A donor with mass ratio 20, m = 1: from a local energy fitted at a few configurations to a proof

An electron moves at distance r from a charge 1 fixed at the origin, and at distance ρ from the z axis. Its mass is 20 along z and 1 across, so throughout, the z terms of ∇² and of products of gradients are divided by 20. E is the lowest level with angular momentum 1 about the z axis. In the crystal's effective atomic units
  H = −∇²/2 + V, with V = −1/r.
A large variational calculation gives E ≈ −0.184271 (computed), and the continuum for this symmetry starts at 0. The task is to prove a lower bound without a basis set.

The configurations are 0 ≤ ρ ≤ r. The lowest state is unique and has no nodes beyond those that its symmetry forces, so it is χ times a function of r and ρ, where χ = x + iy. As ∇²χ = 0, ∇²(χf) = χΔf, where Δf = ∇²f + 2∇χ·∇f/χ. Then
  |∇r|² = 1/20 + 19ρ²/(20r²), |∇ρ|² = 1, ∇r·∇ρ = ρ/r, Δr = 4/r − 19ρ²/(20r³), Δρ = 3/ρ.

The local energy of φ = χ exp(−S) is
  W = Hφ/φ = V + ΔS/2 − |∇S|²/2.
For any state ψ of this form, integration by parts gives ⟨ψ|H − W|ψ⟩ = ∫|∇ψ − ψ∇φ/φ|²/2 ≥ 0, so E ≥ inf W (Barta's inequality). Here S must be finite inside the region. It may have cusps, but no kink across a surface, which would add a delta function to W. It is easy to choose the coefficients that maximize the lowest W on a sample of configurations, but that proves nothing, since the optimum tends to push W down wherever it is not sampled. So minimize W numerically to find a counterexample, a simple configuration where W is lower, add it to the sample, and optimize again. The coefficients are rounded one at a time, optimizing the rest again. Rounding can lower W a little. The final bound is a round number just below inf W, and its gap to E comes from the printed numbers. Where W can diverge, the constraint is that its leading coefficient is not negative. Limits are for ε → 0⁺.

Take S = αr + βρ⁴/r³ + γρ²/(1 + r), for which
  W = (2α − 1)/r + (480β − 19α)ρ²/(40r³) − 177βρ⁴/(10r⁵) + 57βρ⁶/(8r⁷) + 4γ/(1 + r) − 4γρ²/(r(1 + r)²) + 19γρ⁴/(40r³(1 + r)²) + 19γρ⁴/(20r²(1 + r)³) + γρ²/(20(1 + r)³) − (α − 3βρ⁴/r⁴ − γρ²/(1 + r)²)²/40 − (4βρ³/r³ + 2γρ/(1 + r))²/2 − ρ(4βρ³/r³ + 2γρ/(1 + r))(α − 3βρ⁴/r⁴ − γρ²/(1 + r)²)/r − 19ρ²(α − 3βρ⁴/r⁴ − γρ²/(1 + r)²)²/(40r²).
The last two terms of S were picked by scanning about 50 simple ones, with constants sized from the variational wave function. That scan already optimized S over all configurations, and proved E ≥ −0.2038 with
  S = 1.176r − 0.34ρ⁴/r³ − 0.2ρ²/(1 + r).
Here the coefficients are found again from a sample, and the known optimum's gap to E sets how finely to round, and when to stop.

Begin with a sample of typical configurations, drawn at random from the variational wave function and moved to the nearest points of a coarse grid:
  r = 3, ρ = 1.5 (at 30° to the axis): W ≈ −0.33333 + 0.62708α + 0.66836β + 0.82817γ − (0.37914α + 0.2586β + 0.44122γ)² − (0.12769β + 0.19153γ)²
  r = 1.5, ρ = 1.5 (perpendicular to the axis): W ≈ −0.66667 + 1.0167α + 0.95β + 0.898γ − (0.70711α + 0.70711β + 0.59397γ)²
  r = 2, ρ = 1.5 (at 49° to the axis): W ≈ −0.5 + 0.86641α + 1.2089β + 0.91543γ − (0.54054α + 0.6576β + 0.55861γ)² − (0.23086β + 0.13681γ)²
  r = 2.5, ρ = 1.5 (at 37° to the axis): W ≈ −0.4 + 0.7316α + 0.9434β + 0.88211γ − (0.44272α + 0.41334β + 0.49951γ)² − (0.17455β + 0.17317γ)²
  r = 1.6, ρ = 1.5 (at 70° to the axis): W ≈ −0.625 + 0.98907α + 1.0697β + 0.9065γ − (0.66519α + 0.78103β + 0.59169γ)² − (0.19277β + 0.067486γ)²
  r = 1, ρ = 1 (perpendicular to the axis): W ≈ −1 + 1.525α + 1.425β + 1.24375γ − (0.707107α + 0.707107β + 0.53033γ)²
  r = 1.75, ρ = 1.5 (at 59° to the axis): W ≈ −0.5714 + 0.9434α + 1.193β + 0.9148γ − (0.6115α + 0.775β + 0.5826γ)² − (0.2372β + 0.1027γ)²
  r = 1.5, ρ = 1 (at 42° to the axis): W ≈ −0.66667 + 1.1926α + 1.6417β + 1.2261γ − (0.48591α + 0.52508β + 0.47105γ)² − (0.20326β + 0.1372γ)²
The last four were added one at a time, because the fits to smaller samples overshot the computed E by too much. This sample's fit is still poor, but 40 draws gave no other configurations.

Round 1. The best coefficients for the sample are about γ = 2.9, β = −0.8 and α = −0.6, and the lowest W in it is then 0.0306. That is above the computed E, so W must be lower somewhere else.
A counterexample is r = 2ε, ρ = ε (at the origin, at 30° to the axis), where
  εW → 301α/320 + 5133β/5120 − 1/2.
With these coefficients that is −1.9, so W → −∞. Add it to the sample.

Round 2. The best coefficients for the sample are about γ = 0.66, β = −0.98 and α = 1.58, and the lowest W in it is then −0.0650. That is above the computed E, so W must be lower somewhere else.
A counterexample is r = 1.3ε, ρ = ε (at the origin, at 50° to the axis), where
  εW tends to about 1.322α + 1.83β − 0.7692.
With these coefficients that is −0.47, so W → −∞. Add it to the sample.

Round 3. The best coefficients for the sample are about γ = 0.25, β = −0.87 and α = 1.79, and the lowest W in it is then −0.0873. That is above the computed E, so W must be lower somewhere else.
A counterexample is r = 1.35ε, ρ = ε (at the origin, at 48° to the axis), where
  εW tends to about 1.2884α + 1.8018β − 0.74074.
With these coefficients that is −0.0021, so W → −∞. Add it to the sample.

Round 4. The best coefficients for the sample are about γ = 0.24, β = −0.86 and α = 1.78, and the lowest W in it is then −0.0875. That is above the computed E, so W must be lower somewhere else.
A counterexample is r = 1/ε, ρ = 1/ε (far away, perpendicular to the axis), where
  W tends to about −(0.707α + 0.707β + 0.707γ)².
With these coefficients that is −0.673. Add it to the sample.

Round 5. The best coefficients for the sample are about γ = −0.18, β = −0.39 and α = 1.197, and the lowest W in it is then −0.1969.
A counterexample is r = 0.9, ρ = 0.7 (at 51° to the axis), where
  W ≈ −1.11111 + 1.90295α + 2.62139β + 1.58996γ − (0.558879α + 0.696021β + 0.436863γ)² − (0.236644β + 0.0926497γ)².
With these coefficients that is −0.2554. Add it to the sample.

Round 6. The best coefficients for the sample are about γ = −0.35, β = −0.35 and α = 1.328, and the lowest W in it is then −0.1973.
A counterexample is r = 1.3, ρ = 1 (at 50° to the axis), where
  W ≈ −0.76923 + 1.3223α + 1.8304β + 1.2487γ − (0.55323α + 0.68465β + 0.49996γ)² − (0.2351β + 0.11229γ)².
With these coefficients that is −0.2082. Add it to the sample.

Round 7. The best coefficients for the sample are about γ = −0.47, β = −0.33 and α = 1.429, and the lowest W in it is then −0.1978.
A counterexample is r = 2, ρ = 2 (perpendicular to the axis), where
  W ≈ −0.5 + 0.7625α + 0.7125β + 0.6981γ − (0.7071α + 0.7071β + 0.6285γ)².
With these coefficients that is −0.2057. Add it to the sample.

Round 8. The best coefficients for the sample are about γ = −0.24, β = −0.35 and α = 1.226, and the lowest W in it is then −0.2022.
A counterexample is r = 1.07, ρ = 0.82 (at 50° to the axis), where
  W ≈ −0.93458 + 1.6084α + 2.2297β + 1.4327γ − (0.55133α + 0.68073β + 0.46411γ)² − (0.23454β + 0.10321γ)².
With these coefficients that is −0.2048. Add it to the sample.

Round 9. The best coefficients for the sample are about γ = −0.2, β = −0.33 and α = 1.166, and the lowest W in it is then −0.2023.
No configuration is much lower now. With S = 1.166r − 0.33ρ⁴/r³ − 0.2ρ²/(1 + r), the inequality W ≥ −0.204, with its denominators cleared, was verified rigorously for all configurations by Bernstein subdivision. That proves E ≥ −0.204, which leaves a gap of 0.020 to the computed E. This bound is worse than the −0.2038 that the scan had already proved. Without rounding, the lowest W in the sample could reach −0.2020 (computed). So no coefficients can give more than about that, and the rest of the gap needs more terms.